First hole band in a continuum model of twisted bilayer WS₂ at 3.7°

Take a moiré period of 4.9 nm and a mass of 0.4 mₑ, rounded so that a wave p = (h, j), in reciprocal vectors 60° apart, costs 209|p|² = 209(h² + hj + j²) meV. Summing over g = (1, 0), (−1, 1), (0, −1), and with illustrative couplings, one valley's holes see −10 Σ cos(g·r + 145°) in layer 1 and −10 Σ cos(g·r − 145°) in layer 2. Tunnelling out of layer 2 multiplies by −13 Σ exp(iq·r), over q = (−1/3, −1/3), (2/3, −1/3), (−1/3, 2/3). Bloch vector k has p = k + G + K in layer 1 and k + G − K in layer 2, with K = (1/3, 1/3). G is any reciprocal vector. With bands E₁(k) ≤ E₂(k) ≤ …, bound the first one's width W and the gap Δ = min E₂ − max E₁, and test whether the band is topological.

Bounds not marked as approximate are rounded outwards (lower ones down, upper ones up), scaled squared distances up and margins down. Percentages and bounds on W and Δ come from the printed numbers.

The potential is at least −27.2 and the tunnelling at most 39 in norm, so H ≥ 209|p|² − 66.2. Using that on the waves beyond a cutoff, in the Schur complement, gives a lower matrix to set against Ritz's. At Γ and ±K, combine each wave with its turns by 120°, which takes (1, 0) to (−1, 1), and by 240°, weighted by 1, ωᵐ and ω²ᵐ, with ω = exp(2πi/3). H conserves this rotation index m, and the waves with |p|² ≤ 1/3 give these small matrices:

k | m | layer: diagonal entry | size of coupling | lowest level ≤ | with more waves
Γ | 0 | 1: 209/3 − 10 cos 145° ≈ 77.86; 2: 209/3 − 10 cos 145° ≈ 77.86 | 26 | 51.9 | [51.6, 51.7]
Γ | 1 | 1: 209/3 − 10 cos 265° ≈ 70.54; 2: 209/3 − 10 cos 265° ≈ 70.54 | 13 | 57.6 | [56.5, 56.6]
Γ | 2 | 1: 209/3 − 10 cos 25° ≈ 60.604; 2: 209/3 − 10 cos 25° ≈ 60.604 | 13 | 47.7 | [47.4, 47.5]
K | 0 | 1: 209/3 − 10 cos 145° ≈ 77.86; 2: 0 | 13√3 | −6.0 | [−6.5, −6.4]
K | 1 | 1: 209/3 − 10 cos 25° ≈ 60.604 | – | 60.7 | [58.0, 58.1]
K | 2 | 1: 209/3 − 10 cos 265° ≈ 70.54 | – | 70.6 | [68.0, 68.1]

Inversion with the layers swapped gives −K the levels of K, with the same m. In the whole zone |k| ≤ 1/√3, and one lower matrix serves for all levels below 60 if the omitted waves lie higher:

waves | omitted waves at least | upper − lower for E₁ and E₂ at the corners
24 | 209(√(13/3) − 1/√3)² − 66.2 ≈ 407 | up to about 0.036

The symmetry k → −k, the rotations and a mirror with complex conjugation leave 1/12 of the zone, a triangle with corners Γ = (0, 0), M = (1/2, 0) and K = (1/3, 1/3). Cut it into cells, and let μ ≤ E₁ be the lower matrix's least eigenvalue. For any point c, μ − 209|k − c|² is concave in k, so its least value at the corners bounds the whole cell. With rounded entries, four triangles give E₁ ≥ −6.9:

corners | μ there | c | 209 × squared distance to c | least difference
Γ, M, (1/6, 1/6) | 47.4, 2.7, 9.0 | (0.39, 0.05) | 36.4, 2.0, 7.9 | 0.7
(1/6, 1/6), (1/3, 1/12), K | 9.0, 3.7, −6.5 | (0.33, 0.31) | 14.8, 10.6, 0.2 | −6.9
(1/3, 1/12), (5/12, 1/6), K | 3.7, −2.9, −6.5 | (0.33, 0.31) | 10.6, 3.3, 0.2 | −6.9
(1/3, 1/12), M, (5/12, 1/6) | 3.7, 2.7, −2.9 | (5/12, 1/6) | 4.4, 4.4, 0 | −2.9

From above, freeze each cell's lowest state at its centre. Its energy is convex in k, so the corners prove E₁ ≤ 52.4:

corners | frozen state's energy there
Γ, (1/4, 0), (1/12, 1/12) | 52.4, 16.9, 29.2
(1/12, 1/12), (1/4, 0), (1/6, 1/6) | 28.2, 18.4, 10.1
(1/6, 1/6), M, K | 9.7, 8.2, −5.0
(1/4, 0), M, (1/6, 1/6) | 16.8, 4.4, 12.4

E₂ is bounded from below like E₁, after adding to the lower matrix a large multiple of the projector on the centre's lowest state, which has rank one. Conversely, E₁ ≤ −6.414 at K, E₁ ≥ 47.434 at Γ and E₂ ≤ 24.210 at M, so Δ ≤ −23.224 and W ≥ 53.848. The slack is the distance to that, as a share of it. Now bisect the worst cell repeatedly, each half keeping its parent's bound if that is better. Here the corner values and distances aren't rounded.

triangles, at most | min E₁ ≥ | max E₁ ≤ | min E₂ ≥ | W ≤ | slack | time
4 | −6.6 | 52.4 | 19.7 | 59.0 | 9.6% | 70 ms
16 | −6.417 | 47.450 | 24.149 | 53.867 | 0.035% | 0.3 s

So 53.848 ≤ W ≤ 53.867 and −23.301 ≤ Δ ≤ −23.224 meV. The bands overlap in energy, so these bounds don't show that band 1 is separate, or decide its Chern number.

As the tunnelling varies from its 13 meV, these are the lowest state's m and the least margin by which it lies below the next:

tunnelling | Γ | K | −K
2 | 2, by 3.6 | 0, by 60 | 0, by 60
5 | 2, by 9.1 | 0, by 61 | 0, by 61
12 | 2, by 5.2 | 0, by 63 | 0, by 63
30 | 0, by 12 | 0, by 76 | 0, by 76

So bands 1 and 2 touch at Γ between 12 and 30.